H₅⁴⁺ as an irregular planar cluster, lowest π state: a lower bound from the local energy of a combination of Slater functions

An electron moves around these fixed nuclei, with positions (x, y, z) in bohr:
  1: charge 1 at (−0.9, 1.4, 0)
  2: charge 1 at (0.3, −1.3, 0)
  3: charge 1 at (−3, −0.5, 0)
  4: charge 1 at (1, 0.9, 0)
  5: charge 1 at (2.5, −0.4, 0)
E is the lowest level that is odd in z. In atomic units, without the constant repulsion between the nuclei, H = −∇²/2 + V, where V is the sum over the nuclei of −(charge)/(distance from the nucleus). The lowest such state is χ = z times a positive function, as it has no nodes beyond those that its symmetry forces. Since ∇²χ = 0, ∇²(χf) = χΔf, where Δf = ∇²f + 2∇χ·∇f/χ.
A variational calculation with many Gaussians gives E ≈ −1.3779 (computed). The task is to prove a lower bound without a basis set.

Terms that are alike share a coefficient, and are written as sums:
  Σ is over all the nuclei
  Σ_A is over nucleus 1
  Σ_C is over nucleus 3
  Σ_K is over the pair (1, 4), 2.0 apart
  Σ_L is over the pair (4, 5), 2.0 apart
  Σ_M is over the pair (2, 4), 2.3 apart
  Σ_N is over the pair (2, 5), 2.4 apart
  Σ_O is over the pair (1, 3), 2.8 apart
  Σ_P is over the pair (1, 2), 3.0 apart
Inside a sum, a is the electron's distance from the first nucleus and b from the second. So |∇a| = 1 and Δa = 4/a, and c = ∇a·∇b is the cosine of the angle between the directions to the two nuclei. Also r² = x² + y² + z².

For a positive function P, which may have cusps but no kink across a surface, the local energy of φ = χP is
  W = Hφ/φ = V − ΔP/(2P).
For any state ψ of this symmetry, integration by parts gives ⟨ψ|H − W|ψ⟩ = ∫|∇ψ − ψ∇φ/φ|²/2 ≥ 0, so E ≥ inf W (Barta's inequality). If P is a linear combination of fixed functions, W ≥ a given bound is one linear constraint on the coefficients for each point, so the best bound comes from linear programs, and needs no integrals. Only a few constraints are active. Adding a multiple of f to P changes W at the rate ((V − W)f − Δf/2)/P. The sum of these rates, weighted by the active constraints' Lagrange multipliers, is the rate at which the best bound starts to change, so it gives the coefficient's sign. The exception is an f that outgrows P far away, as a negative coefficient would then make P negative. Limits are for ε → 0⁺. Where W diverges, the constraint is that its leading coefficient is not negative, and the rates are those of that coefficient. The rates use the printed coefficients. Multipliers and optimized values are only computed. The multipliers add up to 1, apart from those where W diverges, and negligible ones are left out. “Proved” means that P > 0 and W ≥ the bound were verified for all configurations by interval arithmetic on boxes, with 1/r as a coordinate far away, and with each pole bounded through its coefficient. Proved bounds are rounded down, and the gaps and their percentages come from the bounds and E as printed.

Far away, W tends to −k²/2 if P falls off as exp(−kr), so the bound can only approach E if k ≤ √(−2E) ≈ 1.66. Start with equal orbitals on all the nuclei, P = Σ(exp(−1.4a)). At a nucleus, W has a pole with coefficient 2.8/P minus the charge. For one nucleus of each kind:
  nucleus 1: P ≈ 1.103, coefficient 1.539
  nucleus 2: P ≈ 1.100, coefficient 1.545
  nucleus 3: P ≈ 1.031, coefficient 1.716
  nucleus 4: P ≈ 1.168, coefficient 1.397
  nucleus 5: P ≈ 1.103, coefficient 1.539
No pole is negative, and E ≥ −1.92 is proved, which leaves a gap of 0.54 to the computed E. W is lowest at (−0.2, 0.1, 0), 1.4 from nucleus 4, which is constraint (1).

Each new term comes from a scan of simple ones, with exponents and constants sized from the variational calculation. Every candidate in turn is added, with all the coefficients roughly optimized, and is set aside if that fails or makes them very large. One of the rest is picked by how close its bound comes to the computed E, with a penalty for a long formula. The other candidates shown are sampled afterwards, favouring those that gain, but leaving out any that beat it or nearly tie. Pairs of the candidates shown are tried too, though some may be skipped. A pair is kept only if it looks clearly better than those tried that include the term picked and have no tiny coefficient. These tries are reported only when they are adopted.

Round 1. About 230 candidates are tried for a term βf, including these:
  f = Σ_O(ab exp(−2a − 2b)), Δf = Σ_O((4a/b + 4b/a − 12a − 12b + 2c + 8ab − 4ac − 4bc + 8abc) exp(−2a − 2b)).
  f = exp(−2√(3 + r²)), Δf = (4r²/(3 + r²) + 2r²/((3 + r²)√(3 + r²)) − 10/√(3 + r²)) exp(−2√(3 + r²)).
  f = exp(−2√(10 + r²)), Δf = (4r²/(10 + r²) + 2r²/((10 + r²)√(10 + r²)) − 10/√(10 + r²)) exp(−2√(10 + r²)).
  f = Σ_L(exp(−0.7a − 1.4b)), Δf = Σ_L((−2.8/a − 5.6/b + 2.45 + 1.96c) exp(−0.7a − 1.4b)).
  f = y² exp(−1.4√(3 + r²))/(3 + r²), Δf = (2/(3 + r²) − 12.6y²/((3 + r²)√(3 + r²)) − 18y²/(3 + r²)² + 1.96r²y²/(3 + r²)² + 7r²y²/((3 + r²)²√(3 + r²)) + 8r²y²/(3 + r²)³) exp(−1.4√(3 + r²)).
  f = Σ_O(ab exp(−a − b)), Δf = Σ_O((4a/b + 4b/a − 6a − 6b + 2c + 2ab − 2ac − 2bc + 2abc) exp(−a − b)).
With all the coefficients optimized again:
  f | rate at (1) | best β | bound
  Σ_O(ab exp(−2a − 2b)) | −0.00077 | no gain (meaning under about 1% of what is left to gain)
  exp(−2√(3 + r²)) | 0.14 | 22 | −1.71
  exp(−2√(10 + r²)) | 0.0030 | 230 | −1.79
  Σ_L(exp(−0.7a − 1.4b)) | −0.014 | −0.61 | −1.91
  y² exp(−1.4√(3 + r²))/(3 + r²) | −0.063 | −2.6 | −1.79
  Σ_O(ab exp(−a − b)) | 0.0021 | no gain
Keep exp(−2√(3 + r²)), so that P = Σ(exp(−1.4a)) + β exp(−2√(3 + r²)).
With β = 20, E ≥ −1.72 is proved, which leaves a gap of 0.34.
At the optimum, the active constraint is:
  (1) (1.4, −0.3, 0), 1.1 from nucleus 5: multiplier 1

Round 2. About 230 candidates are tried for a term γf, including these:
  f = Σ_C(a exp(−1.4a)), Δf = Σ_C((4/a − 8.4 + 1.96a) exp(−1.4a)). It outgrows P far away, so γ ≥ 0.
  f = Σ_M(exp(−1.12a − 0.28b)), Δf = Σ_M((−4.48/a − 1.12/b + 0.0784(17 + 8c)) exp(−1.12a − 0.28b)).
  f = Σ_P((a − b)² exp(−0.7a − 0.7b)), Δf = Σ_P((8(a − b)/a − 2.8(a − b)²/a − 8(a − b)/b − 2.8(a − b)²/b + 4(1 − c) + 0.98(1 + c)(a − b)²) exp(−0.7a − 0.7b)).
  f = Σ_N((b − a) exp(−1.4b)), Δf = Σ_N((−4/a + 4/b − 8.4 + 5.6a/b − 1.96a + 1.96b + 2.8c) exp(−1.4b)).
  f = Σ_N(exp(−0.7a − 0.7b)), Δf = Σ_N((−2.8/a − 2.8/b + 0.98(1 + c)) exp(−0.7a − 0.7b)).
With all the coefficients optimized again:
  f | rate at (1) | best γ | bound
  Σ_C(a exp(−1.4a)) | −0.017 | no gain
  Σ_M(exp(−1.12a − 0.28b)) | 0.031 | 1.7 | −1.68
  Σ_P((a − b)² exp(−0.7a − 0.7b)) | −0.036 | −0.18 | −1.71
  Σ_N((b − a) exp(−1.4b)) | 0.50 | 0.24 | −1.59
  Σ_N(exp(−0.7a − 0.7b)) | 0.18 | 1.5 | −1.60
Keep Σ_N((b − a) exp(−1.4b)), so that P = Σ(exp(−1.4a)) + β exp(−2√(3 + r²)) + γ Σ_N((b − a) exp(−1.4b)).
With γ = 0.24 and β = 15, E ≥ −1.6 is proved, which leaves a gap of 0.22.
At the optimum, the active constraint is:
  (1) (−1.3, −0.2, 2.3), 2.8 from nucleus 1: multiplier 1

Round 3. So far k = 1.4. Try other values in P = Σ(exp(−ka)) + β exp(−2√(3 + r²)) + γ Σ_N((b − a) exp(−kb)), optimizing the coefficients for each:
  k = 1.1: −1.766
  k = 1.3: −1.627
  k = 1.4: −1.593
  k = 1.5: −1.650
  k = 1.6: −1.719
So k stays at 1.4.

Round 4. About 220 candidates are tried for a term δf, including these:
  f = Σ_K(exp(−0.7a − 0.7b)), Δf = Σ_K((−2.8/a − 2.8/b + 0.98(1 + c)) exp(−0.7a − 0.7b)).
  f = Σ_P((a − b)² exp(−0.7a − 0.7b)).
  f = Σ_A(exp(−1.4a)), Δf = Σ_A((1.96 − 5.6/a) exp(−1.4a)).
  f = Σ_O((a + b)² exp(−0.7a − 0.7b)), Δf = Σ_O((8(a + b)/a − 2.8(a + b)²/a + 8(a + b)/b − 2.8(a + b)²/b + 4(1 + c) − 5.6(1 + c)(a + b) + 0.98(1 + c)(a + b)²) exp(−0.7a − 0.7b)). It outgrows P far away, so δ ≥ 0.
With all the coefficients optimized again:
  f | rate at (1) | best δ | bound
  Σ_K(exp(−0.7a − 0.7b)) | 0.0076 | no gain
  Σ_P((a − b)² exp(−0.7a − 0.7b)) | −0.19 | −0.31 | −1.556
  Σ_A(exp(−1.4a)) | 0.011 | no gain
  Σ_O((a + b)² exp(−0.7a − 0.7b)) | 3.0 | 0.0056 | −1.583
Keep Σ_P((a − b)² exp(−0.7a − 0.7b)), so that P = Σ(exp(−1.4a)) + β exp(−2√(3 + r²)) + γ Σ_N((b − a) exp(−1.4b)) + δ Σ_P((a − b)² exp(−0.7a − 0.7b)).
With δ = −0.3, γ = 0.26 and β = 14, E ≥ −1.558 is proved, which leaves a gap of 0.18.

So far, P = Σ(exp(−1.4a)) + 14 exp(−2√(3 + r²)) + 0.26 Σ_N((b − a) exp(−1.4b)) − 0.3 Σ_P((a − b)² exp(−0.7a − 0.7b))
gives E ≥ −1.558. The gap is 13% of the binding energy, −E.

The search went further. Those steps are left out, as each gained little or was not proved, but they did lead to a better bound. The best one proved is E ≥ −1.542, which leaves a gap of 0.16, and comes from
  P = Σ(exp(−1.4a)) + 10 exp(−2√(3 + r²)) + 0.25 Σ_N((b − a) exp(−1.4b)) − 0.2 Σ_P((a − b)² exp(−0.7a − 0.7b)) + 0.14 Σ_P((b − a) exp(−1.4b)).